Be³⁺ in a spherical cavity with a harmonic potential: hypervirial bounds

In atomic units, H = −½∇² − 4/r + 32r² acts in the 3D continuum region r < 0.5, with ψ = 0 at r = 0.5. Use moments of the density to locate E, the second level with ℓ = 1, and its force on the wall at r = R = 0.5, meaning −∂E/∂R at fixed potential. Levels are counted within that sector.

Bounds, including intermediate ones, are rounded outwards (lower ones down, upper ones up). Gaps come from the printed numbers.

With r = ½x and e = ½E, u = r × (radial function) obeys −u″ + Qu = eu, where Q = 2/x² − 4/x + 4x². Let ∫u² dx = 1 and w = u′(1)². For g(0) = 0, the commutator with g∂ + ∂g gives ⟨Dg⟩ = g(1)w, where Dg = ½g‴ + 2(e − Q)g′ − Q′g. So
  g = x: w = 2e + 4⟨1/x⟩ − 16⟨x²⟩
  g = x²: w = 4e⟨x⟩ − 4⟨1/x⟩ + 12 − 24⟨x³⟩
  g = x³: w = 6e⟨x²⟩ − 5 + 20⟨x⟩ − 32⟨x⁴⟩
  g = x⁴: w = 8e⟨x³⟩ + 28⟨x²⟩ − 40⟨x⁵⟩
  g = x⁵: w = 10e⟨x⁴⟩ + 14⟨x²⟩ + 36⟨x³⟩ − 48⟨x⁶⟩
  g = x⁶: w = 12e⟨x⁵⟩ + 40⟨x³⟩ + 44⟨x⁴⟩ − 56⟨x⁷⟩
  g = x⁷: w = 14e⟨x⁶⟩ + 81⟨x⁴⟩ + 52⟨x⁵⟩ − 64⟨x⁸⟩
  g = x⁸: w = 16e⟨x⁷⟩ + 140⟨x⁵⟩ + 60⟨x⁶⟩ − 72⟨x⁹⟩
If Dg > 0 inside and g(1) ≤ 0, the two sides have opposite signs, so no level has that e. Dg is linear in e, so checking two energies excludes all between. The windows below are placed knowing the levels, from local-energy bounds.

g = x − 55x³ + 148x⁴ − 349x⁶ + 373x⁷ − 118x⁸ has g(1) = 0 and
  x·Dg = e(2x − 330x³ + 1184x⁴ − 4188x⁶ + 5222x⁷ − 1888x⁸) + 4 + 275x − 1100x² + 4128x³ − 13960x⁴ + 16617x⁵ − 3044x⁶ − 7080x⁷ + 19544x⁸ − 23872x⁹ + 8496x¹⁰.
At e = 25 that is 4 + 325x − 1100x² − 4122x³ + 15640x⁴ + 16617x⁵ − 107744x⁶ + 123470x⁷ − 27656x⁸ − 23872x⁹ + 8496x¹⁰, which stays above 1.2 on 0 < x < 1, coming closest near x = 0.71.
At e = 28 that is 4 + 331x − 1100x² − 5112x³ + 19192x⁴ + 16617x⁵ − 120308x⁶ + 139136x⁷ − 33320x⁸ − 23872x⁹ + 8496x¹⁰, which stays above 0.39 on 0 < x < 1, coming closest near x = 0.35.
This excludes 25 ≤ e ≤ 28.

g = x − 12x² + 132x³ − 866x⁴ + 2874x⁵ − 5100x⁶ + 4957x⁷ − 2497x⁸ + 511x⁹ has g(1) = 0 and
  x·Dg = e(2x − 48x² + 792x³ − 6928x⁴ + 28740x⁵ − 61200x⁶ + 69398x⁷ − 39952x⁸ + 9198x⁹) + 52 − 804x + 2640x² + 15972x³ − 100248x⁴ + 172893x⁵ − 57176x⁶ − 175352x⁷ + 320348x⁸ − 317248x⁹ + 179784x¹⁰ − 40880x¹¹.
At e = 35 that is 52 − 734x + 960x² + 43692x³ − 342728x⁴ + 1178793x⁵ − 2199176x⁶ + 2253578x⁷ − 1077972x⁸ + 4682x⁹ + 179784x¹⁰ − 40880x¹¹, which stays above 0.94 on 0 < x < 1, coming closest near x = 0.46.
At e = 40 that is 52 − 724x + 720x² + 47652x³ − 377368x⁴ + 1322493x⁵ − 2505176x⁶ + 2600568x⁷ − 1277732x⁸ + 50672x⁹ + 179784x¹⁰ − 40880x¹¹, which stays above 0.3 on 0 < x < 1, coming closest near x = 0.72.
This excludes 35 ≤ e ≤ 40.

Local-energy bounds show that the second level is the only one between e = 40 and 80, with the next Δ ≈ 57.9 higher. For each degree of g, linear programs extend chains of excluded windows inwards from those two values until the steps become small, each aimed part of the way to the known level and checked exactly. On what is left, any g with g(1) = 1 puts w between the extremes of Dg.
degree | new windows | e ≥ | e ≤ | gap/Δ | w ≥ | w ≤ | seconds
4 | 0 | 40 | 80 | 0.69 | – | – | 0.03
6 | 0 | 40 | 80 | 0.69 | – | – | 0.06
8 | 0 | 40 | 80 | 0.69 | – | – | 0.06
10 | 3 | 47 | 80 | 0.57 | – | – | 0.1
12 | 15 | 50.5 | 52.8 | 0.040 | 105.2 | 109.6 | 0.6
14 | 13 | 51.45 | 51.70 | 0.0043 | 106.99 | 107.49 | 0.5
16 | 11 | 51.529 | 51.550 | 3.6e-4 | 107.150 | 107.190 | 0.6
The best of these give 103.058 ≤ E ≤ 103.100, and the force w/(2R³) = w/0.25 lies between 428.60 and 428.76.

The eigenfunction has e ≈ 51.5, ⟨1/x⟩ ≈ 2.414, ⟨x⟩ ≈ 0.5377 and ⟨x²⟩ ≈ 0.3479 (uncertified), so the first relation reads w ≈ 103.0 + 9.7 − 5.6 ≈ 107.